Grand potential of free fermions on the face-centred cubic lattice with two types of bond at T = 1

The infinite face-centred cubic lattice has a site at each integer (r₁,r₂,r₃). Sites that differ by (0,1,0), (0,0,1), (1,−1,0) or (1,0,−1) share a bond of type 1, and those that differ by (1,0,0) or (0,1,−1) share a bond of type 2. Spinless fermions hop with the one-particle matrix h, whose elements are −2 on type 1 and −1 on type 2, with site energies 1 measured from the chemical potential. With Boltzmann's constant 1, bound W = 1/2 − T ln 2 − Ω, where Ω is the grand potential per site.

Bounds are rounded outwards (lower ones down, upper ones up), and the gaps between them come from the printed numbers.

Over h's eigenvalues ε, Ω = ⟨ε⟩/2 − T⟨ln 2cosh(ε/2T)⟩. So W is the mean of g(x) = ln cosh((1/2)√x) over the spectrum of x = h². As a sum of T ln(1 + x/ν²) over Matsubara frequencies ν, g has derivatives of alternating sign. The largest absolute row sum of h is 21, so x ≤ 441.

Summing the squares in a row of hᵏ gives the diagonal of h²ᵏ.
h²: 8×2² + 5×1² = 37; h⁴: 37² + 2×16² + 4×14² + 4×10² + 8×8² + 32×4² + 4×1² = 4093; h⁶: 8×234² + 4×108² + 83² + 16×78² + 8×72² + 4×66² + 10×48² + 4×45² + 16×36² + 8×27² + 24×24² + 16×12² + 8×8² + 16×6² + 4×1² = 722761.

For k = 0, 1, …, the moments mₖ = ⟨xᵏ⟩ begin 1, 37, 4093, 722761, 160876717, 40679360737, 11100799010929. The means of (441 − x)xᵏ begin 404, 12224, 1082252, 157860884, 30267271460, 6838799074088.

A Gauss, Radau or Lobatto rule replaces the spectrum by a few weighted nodes with the same moments up to order K, fixing none, one or both ends of x's range as nodes. The others are the roots of a polynomial that is orthogonal under the weight which vanishes at those ends. The rule integrates a Hermite interpolant of g, whose remainder has one sign, so rules with a node at 0 give lower bounds and the others upper bounds.
K = 1: Lobatto gives (404/441) g(0) + (37/441) g(441), so W ≥ 0.822.
   Gauss gives g(37), so W ≤ 2.351.
K = 2: Radau gives 0.6655 g(0) + 0.3345 g(4093/37), so W ≥ 1.527.
   Radau gives 0.98358 g(3056/101) + 0.01642 g(441) ≈ 2.0274 + 0.1610, so W ≤ 2.189.
K = 3: Lobatto gives 0.603017 g(0) + 0.391726 g(88.535) + 0.00525746 g(441) ≈ 0 + 1.571 + 0.052, so W ≥ 1.623.
   Gauss, from the roots of 227x² − 47610x + 832459, gives 0.89635 g(19.252) + 0.10365 g(190.48) ≈ 1.3562 + 0.6434, so W ≤ 2.000.
K = 4: Radau, from the roots of x² − 299.73x + 13623, gives 0.4864 g(0) + 0.4694 g(55.86) + 0.04419 g(243.9) ≈ 0 + 1.429 + 0.314, so W ≥ 1.743.
   Radau, from the roots of x² − 175.63x + 2635.2, gives 0.86041 g(16.567) + 0.13767 g(159.06) + 0.0019218 g(441) ≈ 1.169 + 0.773 + 0.019, so W ≤ 1.961.

Gaps are relative to the last row's midpoint, W ≈ 1.85, and some odd K are skipped.
K | W ≥ | W ≤ | gap/W
5 | 1.771 | 1.908 | 7.4%
6 | 1.813 | 1.896 | 4.5%
7 | 1.822 | 1.877 | 3.0%
8 | 1.836 | 1.872 | 1.9%
10 | 1.845 | 1.861 | 0.86%
12 | 1.8494 | 1.8563 | 0.37%
14 | 1.8511 | 1.8543 | 0.17%
These rules and 14 exact moments took 0.2 s. The high-temperature series begins with about 4.625 − 21.32 + 251.0 − 4239 ≈ −4005, with growing terms. At K = 8, knowing only x ≤ 882 gives W ≤ 1.875, and having no ceiling W ≤ 1.877, which multiply the gap by 1.1 and 1.1.

Now reverse the hopping's sign on the (1,−1,0) and (1,0,0) bonds.
h²: 8×2² + 5×1² = 37; h⁴: 37² + 2×12² + 2×10² + 8×8² + 2×6² + 30×4² + 4×2² + 4×1² = 2941.
The moments become 1, 37, 2941, 306121, 36836269, 4856165857, …, first differing at m₂. With the same K for both models, it takes K = 6 to prove that this lowers Ω, by W ≥ 1.934 against the old bound, W ≤ 1.896.